²¹F in the d5/2–s1/2 shell model with a Gaussian force, spin 5/2

²¹F is modelled as one proton and four neutrons outside an inert ¹⁶O core, in the finite basis of the orbits 0d5/2 and 1s1/2 at ε = 0 and 0.9 MeV. They interact only through the force v exp(−r₁₂²/(0.8 b)²), for oscillator orbitals of length b, with v = −40, −40, 8 and 8 MeV in triplet-even, singlet-even, triplet-odd and singlet-odd states. Bound E, the lowest of the 17 levels with spin I = 5/2.

Bounds are rounded outwards (lower ones down, upper ones up). Gaps come from the printed numbers.

Diagonal elements of the interaction V, in MeV:
d5/2–d5/2, J = 0…5: −2.22, −1.17, −0.57, −0.91, −0.28, −1.87
d5/2–s1/2, J = 2, 3: −0.59, −1.74 (T = 0) and −0.97, 0.17 (T = 1)
s1/2–s1/2, J = 0, 1: −2.06, −2.06
Between J = 0 pairs in d5/2, s1/2, V ≈ [−2.22, −0.76; −0.76, −2.06].

Average over all determinants of protons (d5/2)¹, neutrons (d5/2)⁴. Pair counts times means of the unrounded V, isospin 0 then 1, are (7/3)·(−1.448) + (23/3)·(−0.504) for d5/2–d5/2. With Σε = 0, this centroid, taken without regard to spin, is −7.24.

H is the sum over 10 pairs of V + (ε₁ + ε₂)/4, whose lowest eigenvalues, with their (J, T), are at least −2.732 (0, 1), −2.024 (3, 0), −1.950 (1, 0) and −1.867 (5, 0). So E ≥ 10·(−2.732) ≥ −27.32. By Sasaki's bound one pair state holds at most (5 − 1)/2 = 2 pairs, so filling the multiplets gives E ≥ 6·(−2.732) + 4·(−2.024) ≥ −24.49.

Minimizing ⟨H⟩ over two-body density matrices that obey necessary conditions gives a lower bound. Coupled to good angular momentum, the matrix has 16 entries, with ⟨I²⟩ = 35/4 (which fixes the spin only on average) and ⟨T²⟩ ≥ 15/4. D, Q and G require ⟨O†O⟩ ≥ 0 for O = aa, a†a† and a†a, and T1 and T2 require ⟨O†O + OO†⟩ ≥ 0 for a†a†a† and a†a†a, in blocks labelled by the rank and isospin of O. Where a row's optimum clearly violates a block not yet imposed, one is named. The last row gives up isospin averaging, to fix exactly Z = 1 valence proton.
conditions | blocks, largest size | E ≥ | gap | violated eigenvalue | time
D | 8, 2 | −23.09 | 425% | G(1, 0): −2.0 | 10 ms
DQ | 16, 2 | −22.15 | 394% | G(1, 0): −1.5 | 20 ms
DG | 20, 3 | −12.95 | 89% | T2(5/2, 1/2): −0.11 | 30 ms
DQG | 28, 3 | −12.95 | 89% | T2(5/2, 1/2): −0.11 | 30 ms
+T1 | 40, 6 | −12.95 | 89% | T2(5/2, 1/2): −0.11 | 60 ms
+T2 | 55, 18 | −11.65 | 46% | – | 0.1 s
+sharp Z | 62, 36 | −10.56 | 9.9% | – | 0.3 s
From above, diagonalization (55 states, 10 ms) gives −10.26. So −10.56 ≤ E ≤ −10.26 MeV, with the lower bound from the +sharp Z row, whose own certificate isn't printed. Gaps to that upper bound are shares of 3.02 MeV, the trial state's gain below the centroid.

In the trial state, the DQG certificate's squares make up its gap of 2.69 MeV (G 55%, D 45%). Of its 12 G blocks, these matter most. Listed, from unrounded values, are the lowest eigenvalue at the DQ optimum, the MeV lost if the block is dropped, its squares' value in the trial state, and the main transitions in its leading square.
block | eigenvalue | loss | value | transitions
(1, 0) | −1.50 | 2.2 | 0.17 | 89% s1/2→s1/2, 11% d5/2→d5/2
(3, 0) | −0.57 | 1.7 | 0.73 | 44% d5/2→d5/2, 33% s1/2→d5/2, 23% d5/2→s1/2
(5, 0) | −0.19 | 0.13 | 0.28 | 100% d5/2→d5/2
(1, 1) | −0.19 | 0.034 | 0.29 | 82% s1/2→s1/2, 18% d5/2→d5/2

The orbits' occupations (uncertified), and the number of pairs in the fullest J = 0 isotriplet:
optimum | d5/2 | s1/2 | pairs
DQ | 3.00 | 2.00 | 6.65
DQG | 4.00 | 1.00 | 2.11
+T1 | 4.00 | 1.00 | 2.11
+T2 | 3.87 | 1.13 | 1.62
diagonalization | 4.43 | 0.57 | 1.38

With ⟨H⟩ ≤ −10.26 added, the last rung proves that the lowest state has, on average, 3.51 to 4.89 nucleons in d5/2 and 0.11 to 1.49 in s1/2. So d5/2 holds at least 0.11 fewer than the 5 of simple filling.